Magnetization steps of spins 1/2 on a ring of 16 with third-neighbour bonds

All 16 sites have spin s = 1/2. H = Σ J Sᵢ·Sⱼ over 32 bonds:
J = 2 on 1–4, 1–14, 2–5, 2–15, 3–6, 3–16, 4–7, 5–8, 6–9, 7–10, 8–11, 9–12, 10–13, 11–14, 12–15, 13–16
J = 1 on 1–2, 1–16, 2–3, 3–4, 4–5, 5–6, 6–7, 7–8, 8–9, 9–10, 10–11, 11–12, 12–13, 13–14, 14–15, 15–16
Bound the lowest energy E(S) of each total spin. With M the total Sᶻ, which M are provably the ground state's in H − hM?

Bounds on E(S) are rounded outwards (lower ones down, upper ones up). Gaps, steps and percentages come from the printed numbers.

The polarized state has E(8) = 16×0.25 + 16×0.5 = 12. A magnon Σ uᵢS⁻ᵢ lowers this by ε if εuᵢ = Σⱼ J sⱼ(uᵢ − uⱼ). Here Σⱼ J sⱼ is 3 on every site, which leads to ε(ε − 3)²(ε − 6)(ε² − 6ε + 17/2)²(ε⁴ − 12ε³ + 49ε² − 78ε + 337/8)² = 0. The largest ε is 6. Magnons are bosons whose hard cores and SᶻSᶻ repulsion (J > 0) only raise the energy, so E(8 − k) ≥ 12 − 6k, and ε is the saturation field. A mode with this ε has u = 1 on {1,3,5,7,9,11,13,15} and −1 on {2,4,6,8,10,12,14,16}.

For S = 3, split H − 4M into solvable pieces and their symmetry images, whose minima add up to a lower bound. S(A) sums the spins on the sites A, and a ⊗ b → c gives the sizes of two spins and of their sum. M′ is a piece's own M:
  S₁·S₄ − M′ is least at 1/2 ⊗ 1/2 → 0: −0.75 − 1×0 = −0.75 [16 images]
  0.5 S(1,3)·S(4,16) − 0.5M′ is least at 1 ⊗ 1 → 0: 0.5×(−2) − 0.5×0 = −1 [16 images]
Bonds in several pieces get their full J: 2×0.5 = 1 on 1–2; 1 + 2×0.5 = 2 on 1–4 (and bonds equivalent by symmetry). The pieces' fields total 2×1 + 4×0.5 = 4 on every site. The sum is −16×0.75 − 16×1 = −28, so at M = S, E(S) ≥ −28 + 4S.

A moment bound minimizes ⟨H⟩ requiring only ⟨O†O⟩ ≥ 0 for spin polynomials O of a given degree (at degree 3, scalars and vectors on connected sites), and that S² acts as S(S+1) in the moments used. From degree 2 it also uses two facts about a sector's lowest state: ⟨[H, Sᵢ·Sⱼ×Sₖ]⟩ = 0, and ⟨[O, [H, O]]⟩ ≥ 0 for O = Σ c Sᵢ·Sⱼ. At S = 3 the sizes are 8 (<0.1 s), 220 (0.5 s) and 1375 (6 s) moments. Certified bounds on E(S), with the pieces retuned for each S:
S | multiplets | magnons ≥ | pieces ≥ | degree 1 ≥ | degree 2 ≥ | degree 3 ≥ | trial ≤
7 | 15 | 6.000 | 6.000 | −15.001 | 5.999 | 5.999 | 6.000
6 | 104 | 0.000 | 0.000 | −20.251 | 0.341 | 0.474 | 0.501
5 | 440 | −6.000 | −6.000 | −24.751 | −4.698 | −4.469 | −4.392
4 | 1260 | −12.000 | −11.500 | −28.501 | −8.993 | −8.751 | −8.626
3 | 2548 | −18.000 | −16.000 | −31.501 | −12.460 | −12.268 | −12.118
2 | 3640 | −24.000 | −20.000 | −33.751 | −15.029 | −14.885 | −14.742
1 | 3432 | −30.000 | −20.000 | −35.251 | −16.700 | −16.589 | −16.493
0 | 1430 | −36.000 | −20.000 | −36.001 | −17.499 | −17.404 | −17.363

Relative to the spectrum's width, about 12 + 17.363 = 29.363, the worst gaps to the trial energies are 63% for magnons (at S = 0), 18% for pieces (at S = 2), 72% for degree 1 (at S = 7), 1.2% for degree 2 (at S = 4) and 0.51% for degree 3 (at S = 3).

M = S is lowest wherever its trial energy − hS is below the lower bound − hS′ of every other spin S′. That proves these steps below saturation:
  M = 0 between h = 0 and −16.589 + 17.363 = 0.774
  M = 1 between h = −16.493 + 17.404 = 0.911 and −14.885 + 16.493 = 1.608
  M = 2 between h = −14.742 + 16.589 = 1.847 and −12.268 + 14.742 = 2.474
  M = 3 between h = −12.118 + 14.885 = 2.767 and −8.751 + 12.118 = 3.367
  M = 4 between h = −8.626 + 12.268 = 3.642 and −4.469 + 8.626 = 4.157
  M = 5 between h = −4.392 + 8.751 = 4.359 and 0.474 + 4.392 = 4.866
  M = 6 between h = 0.501 + 4.469 = 4.97 and 6 − 0.501 = 5.499
  M = 7 between h = 6 − 0.474 = 5.526 and 12 − 6 = 6
The widest of these, at M = 0, spans 13% of the saturation field. The graph is bipartite, so Lieb–Mattis gives S = 0 at h = 0 without any numerics.